Linear HeHHe⁴⁺ along a magnetic field of 1.2e9 T

Nuclei of charges 2, 1 and 2 are fixed on the z axis at −0.3, 0 and 0.3, at distances r₁, r₂ and r₃ from the electron. In atomic units the nonrelativistic electron has H = ½(p + A)² − 2500 − 2/r₁ − 1/r₂ − 2/r₃, with A = 2500(−y, x, 0), so B = 5000, and the lowest Landau level is at 0. In the 3D continuum, enclose E, the lowest level with L_z = −3.

Bounds, including those on constants and percentages, are rounded outwards (lower ones down, upper ones up), as are the least and greatest depths. Gaps and percentages come from the printed numbers.

A share 0.012 of p²/2 holds the united charge's level n = 4 at −0.78125/0.012, and lowers the Landau level by 10000(1 − √0.988) ≈ 60.2, so E ≥ −126.

The Landau level n costs 5000n. Let Vₙ(z) be the attraction's element between levels 0 and n. A unit charge at the origin has V₀ = 50·[(15 − 18ζ² + 12ζ⁴ − 8ζ⁶)g + 30ζ − 16ζ³ + 8ζ⁵]/48, with ζ = 50·|z| and g = √π exp(ζ²) erfc ζ. That peaks at (5/16)√(2500π) ≤ 27.7, where (Vₙ/V₀)² = 1/16, 9/640 and 5/1024 for n = 1, 2, 3, and falls as 1/|z| − 0.0008/|z|³. On n ≥ 1, a computed matrix norm gives 1/r ≤ 0.43n√B, so the attraction uses at most 5·0.43/√5000 ≤ 0.031 of those levels' cost. Completing the square on them puts E between the lowest levels of the 1D wells V₀ (of all the nuclei) and
  W = V₀ + Y/0.969,  Y = Σ Vₙχₙ over all n ≥ 1.
Freezing z gives χₙ = Vₙ/(5000n), and Schur's test allows the smoothed χₙ = (5000n + ½p_z²)⁻¹Vₙ. The table's Y is summed from unrounded Vₙ.
z | axial attraction | V₀ | V₁ | V₂ | frozen Y | smoothed Y
0 | ∞ | 40.9 | 6.98 | 3.3 | 0.011 | 0.0096
0.15 | 24.4 | 23.8 | 0.322 | 0.012 | 2.1e-5 | 2.2e-5
0.3 | ∞ | 62.0 | 13.9 | 6.6 | 0.044 | 0.038
0.31 | 207 | 59.4 | 12.1 | 5.3 | 0.033 | 0.030
0.32 | 106 | 53.7 | 8.86 | 3.2 | 0.017 | 0.017
0.34 | 56.1 | 42.2 | 4.13 | 0.96 | 0.0035 | 0.0040
0.38 | 30.6 | 28.0 | 1.07 | 0.11 | 2.3e-4 | 2.6e-4
0.5 | 14.5 | 14.3 | 0.0977 | 0.0021 | 1.9e-6 | 2.0e-6
1.1 | 4.84 | 4.83 | 0.00215 | 2.7e-6 | 9.2e-10 | 9.2e-10

The nodes of u″ = −q²u, q² = 2(depth + ε), count the levels below ε. Take ε = −34.5 with the frozen W's greatest depth in each step, and ε = −25.5 with V₀'s least. Start from u′(0) = 0, by symmetry, and carry q and u′/u unrounded.
z | greatest | q | final u′/u | least | q | final u′/u
0 to 0.04 | 41 | 3.61 | −0.524 | 31.4 | 3.44 | −0.475
0.04 to 0.09 | 31.6 | 2.41i | −0.241 | 24.6 | 1.34i | −0.394
0.09 to 0.19 | 26.4 | 4.02i | 1.33 | 23.4 | 2.05i | 0.0205
0.19 to 0.23 | 33.1 | 1.67i | 1.37 | 26.3 | 1.26 | −0.0435
0.23 to 0.26 | 43.6 | 4.27 | 0.785 | 32.9 | 3.85 | −0.490
0.26 to 0.28 | 54.5 | 6.32 | −0.0190 | 43.4 | 5.98 | −1.22
0.28 to 0.31 | 62.1 | 7.43 | −1.70 | 54.3 | 7.59 | −3.10
0.31 to 0.34 | 59.5 | 7.07 | −3.40 | 42.1 | 5.76 | −4.53
0.34 to 0.37 | 42.2 | 3.92 | −4.31 | 30.5 | 3.16 | −5.59
0.37 to 0.44 | 30.7 | 2.76i | −5.39 | 18.6 | 3.71i | −7.52
Beyond 0.44 the depths 18.8 and 0 add a node if u′/u < −5.60 and −7.14. With 0 and 1 nodes in z > 0, −34.5 ≤ E ≤ −25.5.

With fine steps, and χ₁ to χ_N smoothed and used in the trial f(z)(|0⟩ + Σχₙ|n⟩):
N | lower | upper | gap/binding | seconds
0 | −29.9717 | −29.9652 | 0.022% | 0.7
1 | −29.9715 | −29.9693 | 0.0073% | 0.7
3 | −29.9715 | −29.9697 | 0.0060% | 0.7
10 | −29.9715 | −29.9697 | 0.0060% | 0.7
Relative gaps use the electron's binding energy at the best upper bound, 29.9697, or about 816 eV. The adiabatic approximation, which keeps V₀ alone, has its level between −29.9667 and −29.9652. So the fine steps account for a gap of at most 0.0051%, and that approximation misses between 0.010% and 0.022% of the binding. The binding energy is overstated 4.2 times by the shared kinetic energy.

The adiabatic state has ⟨V₀⟩ ≈ 33.2 and √⟨z²⟩ ≈ 0.262 (uncertified), and rms distance from the axis √(8/5000) ≈ 0.0400.

At spacing R the nuclei repel with 6/R:
R | E from | to | total from | to
0.075 | −52.433 | −52.430 | 27.567 | 27.570
0.15 | −41.676 | −41.673 | −1.676 | −1.673
0.225 | −34.611 | −34.609 | −7.945 | −7.942
0.3 | −29.972 | −29.969 | −9.972 | −9.969
0.45 | −24.749 | −24.747 | −11.416 | −11.413
0.6 | −22.414 | −22.412 | −12.414 | −12.412
1.2 | −20.215 | −20.213 | −15.215 | −15.213
These points don't bracket a minimum. A lone He⁺ with L_z = −3 has its lowest level between −18.529 and −18.526, below every total here.